A two-dimensional donor in a disc with a magnetic field: Temple and Lehmann bounds

In effective atomic units, H = ½(−i∇ + A)² − 1/r acts in the 2D continuum region r < 10, with ψ = 0 at r = 10. The vector potential A_φ = 0.025r describes a uniform field B = 0.05. States go as e^(imφ). Enclose E, the lowest level with m = −2. Levels are counted within that sector.

Bounds, including intermediate ones, are rounded outwards (lower ones down, upper ones up). Gaps and percentages come from the printed numbers.

If E < ρ ≤ E₂, the second level, then (H − E)(H − ρ) ≥ 0. That gives Temple's E ≥ ⟨H⟩ − variance/(ρ − ⟨H⟩) whenever ⟨H⟩ < ρ. Here ½(m/r + A_φ)² = 2/r² − 0.05 + 0.0003125r². The terms −0.05 + 0.0003125r² are at least −0.05. Removing the wall at r = 10 lowers every level, to the Coulomb level n = 2 + 3/2 = 7/2, so E₂ ≥ −1²/(2·3.5²) − 0.05 ≥ −0.09082. A share 0.48 of the kinetic energy holds −1/r above its level n = 5/2, −0.08/0.48. The other 0.52 sees the empty cavity, whose second level exceeds 0.3542, so E₂ ≥ 0.52·0.3542 − 0.08/0.48 − 0.05 ≥ −0.03249. The tangent 1/r ≤ (3/2)/r² + 1/6 turns the empty cavity's Bessel order 2 into 1. That function's second positive zero exceeds 7.015, so E₂ ≥ 7.015²/200 − 1/6 − 0.05 ≥ 0.02938. Rounding down, take ρ = 0.02.

Put r = 10x and write the radial function as r² f(x). On 0 < x < 1,
  Hf = [−4x f″ − 20f′ − (80 + 40x − 25x³)f]/(800x).
The measure is x⁵ dx, and f needs f(1) = 0. The first three basis functions are
  f₁ = 1 − x,  Hf₁ = −(3/40)/x + 1/20 + (1/20)x + (1/32)x² − (1/32)x³
  f₂ = x − x²,  Hf₂ = −(1/40)/x − 1/25 + (1/20)x + (1/20)x² + (1/32)x³ − (1/32)x⁴
  f₃ = x² − x³,  Hf₃ = −3/50 + (1/200)x + (1/20)x² + (1/20)x³ + (1/32)x⁴ − (1/32)x⁵
i, j | ⟨fᵢ, fⱼ⟩ | ⟨fᵢ, Hfⱼ⟩ | ⟨Hfᵢ, Hfⱼ⟩
1, 1 | 1/168 | −19/57600 | 3769/39424000
1, 2 | 1/252 | −1/7392 | 95377/1048320000
2, 2 | 1/360 | −3/246400 | 41611/419328000
1, 3 | 1/360 | −31/739200 | 21459/232960000
2, 3 | 1/495 | 107/2402400 | 628601/5765760000
3, 3 | 1/660 | 1103/13104000 | 888733/7096320000

Alone, f₁ has ⟨H⟩ = −133/2400 ≈ −0.0554 and variance 0.01299. Subtracting 0.01299/0.0754 ≈ 0.172 gives E ≥ −0.228.
The 2×2 secular equation 7744000ε² − 835120ε − 140499 = 0 has roots −0.091166 and 0.19901 (rounded up), so E ≤ −0.091166. Lehmann's vector, which maximizes the Temple bound, is near
  f = 4f₁ − 3f₂ = 4 − 7x + 3x²,
  Hf = −(9/40)/x + 8/25 + (1/20)x − (1/40)x² − (7/32)x³ + (3/32)x⁴,
with ⟨H⟩ = −4747/55440 ≈ −0.0856 and variance 0.002236. Subtracting 0.002236/0.1056 ≈ 0.0212 gives E ≥ −0.1068.
The 3×3 secular equation ε³ − 0.640522ε² − 0.0115504ε + 0.00588441 ≈ 0 has roots −0.097463, 0.093712 and 0.64428 (rounded up), so E ≤ −0.097463. Lehmann's vector is near
  f = 9f₁ − 14f₂ + 6f₃ = 9 − 23x + 20x² − 6x³,
  Hf = −(13/40)/x + 13/20 − (11/50)x − (19/160)x² − (67/160)x³ + (5/8)x⁴ − (3/16)x⁵,
with ⟨H⟩ ≈ −0.09573 and variance 5.922e-4. Subtracting 5.922e-4/0.1157 ≈ 0.00512 gives E ≥ −0.10085.

More polynomials close the gap, which is given relative to Δ = E₂ − E ≈ 0.186:
functions | Ritz upper | Temple with Ritz's vector | Lehmann lower | gap/Δ | seconds
1 | −0.05 | −0.23 | −0.23 | 0.97 | 0.002
2 | −0.091 | −0.133 | −0.107 | 0.086 | 0.003
3 | −0.0974 | −0.1056 | −0.1008 | 0.018 | 0.004
4 | −0.09806 | −0.09875 | −0.09842 | 0.0019 | 0.004
6 | −0.09809051 | −0.09809147 | −0.09809099 | 2.6e-6 | 0.007
8 | −0.09809053117 | −0.09809053187 | −0.09809053149 | 1.7e-9 | 0.01

The lower bound that each floor gives, with three functions (the last is min Hψ/ψ for a polynomial with one node):
floor | ρ | Lehmann
free atom | −0.09082 | −0.17061
shared kinetic energy | −0.03249 | −0.10411
inverse-square tangent | 0.02938 | −0.10044
local energy | 0.088 | −0.09841
At ρ = 0.02, raising the lower bound from −0.1008 to −0.09809053149 closes 80% of the 3-function gap.

The sector's lowest level of H + g/r is concave in g, with slope ⟨1/r⟩. Local-energy bounds put it above −0.0959151 at g = 0.01, above −0.1002731 at g = −0.01 and below −0.0980905 at g = 0. The two chords give 0.21754 ≤ ⟨1/r⟩ ≤ 0.21826.